Proving the ground-state spin of a seven-site cluster with 18 bonds as a site energy varies

The seven sites have one orbital each, and the 18 bonds are 1–2–…–7, 1–3, 1–4, 1–5, 1–6, 1–7, 2–5, 2–6, 3–5, 3–6, 3–7, 4–7 and 5–7. The Hamiltonian is H = −t Σ hᵢⱼ + Σ εᵢnᵢ + U Σ nᵢ↑nᵢ↓, where hᵢⱼ = Σσ (c†ᵢσ cⱼσ + h.c.) hops along a bond. Here t = 1 and U = 12, so energies are in units of t. The site energy εᵢ is −3 on sites 1, 3 and 5, and 0 elsewhere.

Let H(λ) be this Hamiltonian with the energy of sites 2 and 4 lowered by λ. E(S) is the finite model's lowest energy with nine electrons and total spin S. Which spin is lowest at each point of 1.5 ≤ λ ≤ 6?

Lower bounds are rounded down, intervals where the spin is proved are rounded inwards, and those that contain a crossing outwards. Percentages come from the printed intervals.

Values on a grid prove nothing in between, but each E is a minimum of functions linear in λ, and so is concave. It therefore lies above the chord through any two lower bounds, between their points, and below the straight line ⟨H(λ)⟩ of any one trial state, whose slope is that state's occupation of the shifted sites, with a minus sign. The lower bounds below come from verified Cholesky factorizations (the numbers of multiplets are 490 for S = 1/2, 224 for S = 3/2 and 21 for S = 5/2; 0.9 s in all), and the lines from the lowest state at each point, rounded upwards.

λ | E(1/2) ≥ | line above E(1/2) | E(3/2) ≥ | line above E(3/2) | E(5/2) ≥ | line above E(5/2)
1.5 | 2.0509 | 5.6924 − 2.4276λ | 2.1726 | 5.7737 − 2.4006λ | 2.6452 | 5.8992 − 2.1692λ
2.5 | −0.4920 | 6.2039 − 2.6783λ | −0.3534 | 6.332 − 2.6741λ | −0.3116 | 7.562 − 3.1494λ
2.93 | −1.6738 | 6.5911 − 2.8207λ | −1.6308 | 7.7568 − 3.2039λ | −1.6735 | 7.6581 − 3.1848λ
3 | −1.8721 | 6.6637 − 2.8452λ | −1.8554 | 7.7839 − 3.213λ | −1.8966 | 7.6752 − 3.1905λ
3.8 | −4.2617 | 7.6198 − 3.1266λ | −4.4665 | 8.1266 − 3.3139λ | −4.4757 | 7.9033 − 3.2576λ
4 | −4.8937 | 7.8756 − 3.1922λ | −5.1318 | 8.2231 − 3.3387λ | −5.1290 | 7.9712 − 3.275λ
4.5 | −6.5278 | 8.5028 − 3.3401λ | −6.8166 | 8.4848 − 3.4002λ | −6.7776 | 8.1625 − 3.32λ
6 | −11.8175 | 10.2871 − 3.684λ | −12.0517 | 9.4069 − 3.5764λ | −11.8653 | 8.9282 − 3.4655λ

The lines above E(3/2) from λ = 4.5 and 6 meet at λ ≈ 5.23326, at a height of −9.3093. The nearest rival chord, under E(5/2), is at −9.2647 there and clears both ends too, so S = 3/2 on that whole interval. Between λ = 2.5 and 1.5, the chord under E(3/2) minus the line 6.2039 − 2.6783λ above E(1/2) goes from 0.13845 to −0.01385, which gives S = 1/2 from 2.5 down to 1.591. Between λ = 3.8 and 3, the chord under E(1/2) minus the line 7.9033 − 3.2576λ above E(5/2) goes from 0.21388 to −0.0026, which gives S = 5/2 from 3.8 down to 3.010. Between λ = 4 and 3.8, the chord under E(5/2) minus the line 8.2231 − 3.3387λ above E(3/2) goes from 0.0027 to −0.01174, which gives S = 3/2 from 4 down to 3.963. The points were chosen one at a time, each near the middle of a stretch that was still open, skipping any where the two lowest E(S) nearly tie numerically at both ends. Using every interval's chords and the lines from its two ends, they decide this much:

point added | proved | share of the range left open
1.5 and 6 | S = 1/2 on (1.5, 1.66); S = 3/2 on (5.53, 6) | 86%
4 | S = 1/2 on (1.5, 1.74); S = 3/2 on (3.99, 4.09) and (5.11, 6) | 73%
3 | S = 1/2 on (1.5, 1.97); S = 5/2 on (2.96, 3.47); S = 3/2 on (3.98, 4.09) and (5.11, 6) | 56%
4.5 | S = 1/2 on (1.5, 1.97); S = 5/2 on (2.96, 3.47); S = 3/2 on (3.98, 6) | 33%
2.5 | S = 1/2 on (1.5, 2.92); S = 5/2 on (2.95, 3.47); S = 3/2 on (3.98, 6) | 12%
3.8 | S = 1/2 on (1.5, 2.923); S = 5/2 on (2.944, 3.941); S = 3/2 on (3.963, 6) | 0.96%
2.93 | S = 1/2 on (1.5, 2.93); S = 5/2 on (2.932, 3.941); S = 3/2 on (3.963, 6) | 0.53%

The doublet and the sextet cross somewhere in 2.930 ≤ λ ≤ 2.932. At λ = 2.93 their lines' slopes are −2.8207 and −3.1848, so raising λ favours the sextet. The sextet and the quartet cross somewhere in 3.941 ≤ λ ≤ 3.963. At λ = 4 their lines' slopes are −3.275 and −3.3387, so raising λ favours the quartet.